A sum of squares for the transverse-field Ising model on an infinite chain with second-neighbour bonds

Each site has a spin ½ with Pauli matrices X, Y, Z, and a string is a product of these. H is the sum of h over all shifts of the site numbers. Enclose the ground-state energy per site, e₀, for
  (a) h = −2Z₁Z₂ + Z₁Z₃ − 4X₁
  (b) h = 3Z₁Z₂ + Z₁Z₃ − X₁
  (c) h = −Z₁Z₂ − Z₁Z₃ − X₁

Bounds are rounded outwards (lower ones down, upper ones up). Unless stated otherwise, percentages come from the rounded numbers as printed.

(a) Giving each term its own lowest eigenvalue, e₀ ≥ −7. The aim is to write the energy as a constant plus squares A†A, whose means cannot be negative. H is unchanged by shifts. Average the ground state over them, and write ≃ between operators that then have equal means. In A†A, two strings with real coefficients leave a cross term only if they commute, and a relative factor i reverses that. Take
  A₁ = 6 − 3Z₂Z₃ + 2Z₂Z₄ − 6X₂ − iY₁Z₂ + iZ₂Y₃
    A₁†A₁ = 87 − 36Z₂Z₃ + 24Z₂Z₄ − 72X₂ − 12Z₃Z₄ − 6X₃ + 12Y₁Y₂ − 12Y₂Y₃ − 2Y₁Y₃ ≃ 87 − 48Z₁Z₂ + 24Z₁Z₃ − 78X₁ − 2Y₁Y₃
Let W = A₁†A₁, and compare it with the energy term by term:
operator | coefficient in W | in 24h
Z₁Z₂ | −48 | −48
Z₁Z₃ | 24 | 24
X₁ | −78 | −96
Y₁Y₃ | −2 | 0
1 | 87 | 0
So 24h ≃ W − 87 − 18X₁ + 2Y₁Y₃. As ⟨W⟩ ≥ 0 and no string's mean exceeds 1 in size, e₀ ≥ (−87 − 18 − 2)/24 = −107/24 ≥ −4.4584.

For an upper bound, start from the state with X₁ = X₂ = 1, repeated every two sites. With c = cos θ and s = sin θ, U = exp(iθG/2) has U†PU = cP + i·sPG if P anticommutes with G. Apply U, with all its repeats, in turn for
  G = Y₂Z₃, c₁ = 24/25, s₁ = 7/25
  G = Z₁Y₂, c₂ = 40/41, s₂ = 9/41
Only products of the fixed strings have nonzero means in the starting state, so ⟨Z₁Z₂⟩ = c₁s₂ = 216/1025, ⟨Z₁Z₃⟩ = 0, ⟨X₁⟩ = ⟨X₂⟩ = c₁c₂ = 192/205, ⟨Z₂Z₃⟩ = s₁c₂ = 56/205, ⟨Z₂Z₄⟩ = c₁s₁c₂s₂ = 12096/210125. The terms of h and of its shift by 1 give e₀ ≤ [−2·(216/1025) − 4·(192/205) − 2·(56/205) + 12096/210125 − 4·(192/205)]/2 ≤ −4.2014.

Hence −4.4584 ≤ e₀ ≤ −4.2014, a gap of 6.1% of the trial energy's depth below the spectrum's mean (at 0). A ring of 12 sites gives −4.242 (uncertified).

(b) Term by term, e₀ ≥ −5. Average as before. Take
  A₁ = 6 + 8Z₁Z₂ + 3Z₁Z₃ + 2Z₂Z₃ − 4iZ₁Y₂ + iY₂Z₃
    A₁†A₁ = 130 + 108Z₁Z₂ + 60Z₁Z₃ + 72Z₂Z₃ − 60X₂ ≃ 130 + 180Z₁Z₂ + 60Z₁Z₃ − 60X₁
Let W = A₁†A₁:
operator | in W | in 60h
Z₁Z₂ | 180 | 180
Z₁Z₃ | 60 | 60
X₁ | −60 | −60
1 | 130 | 0
So 60h ≃ W − 130. As ⟨W⟩ ≥ 0, e₀ ≥ −13/6 ≥ −2.1667.

For an upper bound, take these blocks side by side (unnormalized, with Z = 1 on ↑), repeated every two sites:
  |↑⟩ + 7|↓⟩ on site 1, with ⟨X₁⟩ = 7/25, ⟨Z₁⟩ = −24/25
  7|↑⟩ + |↓⟩ on site 2, with ⟨X₂⟩ = 7/25, ⟨Z₂⟩ = 24/25
A term's mean is the product of its parts' means in the blocks. The terms of h and of its shift by 1 give e₀ ≤ [3·(−24/25)·(24/25) + (−24/25)·(−24/25) − 7/25 + 3·(24/25)·(−24/25) + (24/25)·(24/25) − 7/25]/2 = −2.1232.

Hence −2.1667 ≤ e₀ ≤ −2.1232, a gap of 2.0% of the trial energy's depth below the spectrum's mean (at 0). A ring of 12 sites gives −2.139.

(c) Term by term, e₀ ≥ −3. Average as before. Take
  A₁ = 9 − 9Z₂Z₄ − 3X₂ − X₄ − iY₁Z₃ + 3iZ₁Y₃ − 3iZ₂Y₃
    A₁†A₁ = 191 − 162Z₂Z₄ − 54X₂ − 18X₄ + 6X₂X₄ + 18Y₂Y₃ − 6X₁X₃ − 18Z₁Z₂ ≃ 191 − 162Z₁Z₃ − 72X₁ + 18Y₁Y₂ − 18Z₁Z₂
  A₂ = 3Z₁ − 3Z₂ − iY₁ + iY₂
    A₂†A₂ = 20 − 18Z₁Z₂ − 6X₁ − 6X₂ − 2Y₁Y₂ ≃ 20 − 18Z₁Z₂ − 12X₁ − 2Y₁Y₂
Let W = A₁†A₁ + 9A₂†A₂:
operator | in W | in 180h
Z₁Z₂ | −18 + 9·(−18) = −180 | −180
Z₁Z₃ | −162 | −180
X₁ | −72 + 9·(−12) = −180 | −180
Y₁Y₂ | 18 + 9·(−2) = 0 | 0
1 | 191 + 9·20 = 371 | 0
So 180h ≃ W − 371 − 18Z₁Z₃. Thus e₀ ≥ (−371 − 18)/180 = −389/180 ≥ −2.1612.

For an upper bound, take these blocks side by side, repeated every two sites:
  7|↑⟩ + |↓⟩ on site 1, with ⟨X₁⟩ = 7/25, ⟨Z₁⟩ = 24/25
  7|↑⟩ + |↓⟩ on site 2, with ⟨X₂⟩ = 7/25, ⟨Z₂⟩ = 24/25
The terms of h and of its shift by 1 give e₀ ≤ [−(24/25)·(24/25) − (24/25)·(24/25) − 7/25 − (24/25)·(24/25) − (24/25)·(24/25) − 7/25]/2 = −2.1232.

Hence −2.1612 ≤ e₀ ≤ −2.1232, a gap of 1.8% of the trial energy's depth below the spectrum's mean (at 0). A ring of 12 sites gives −2.126. Of the unrounded lower bound's slack in that ring, in shares rounded to add up, the squares in turn hold 63%, 19%, and the leftover terms 18%.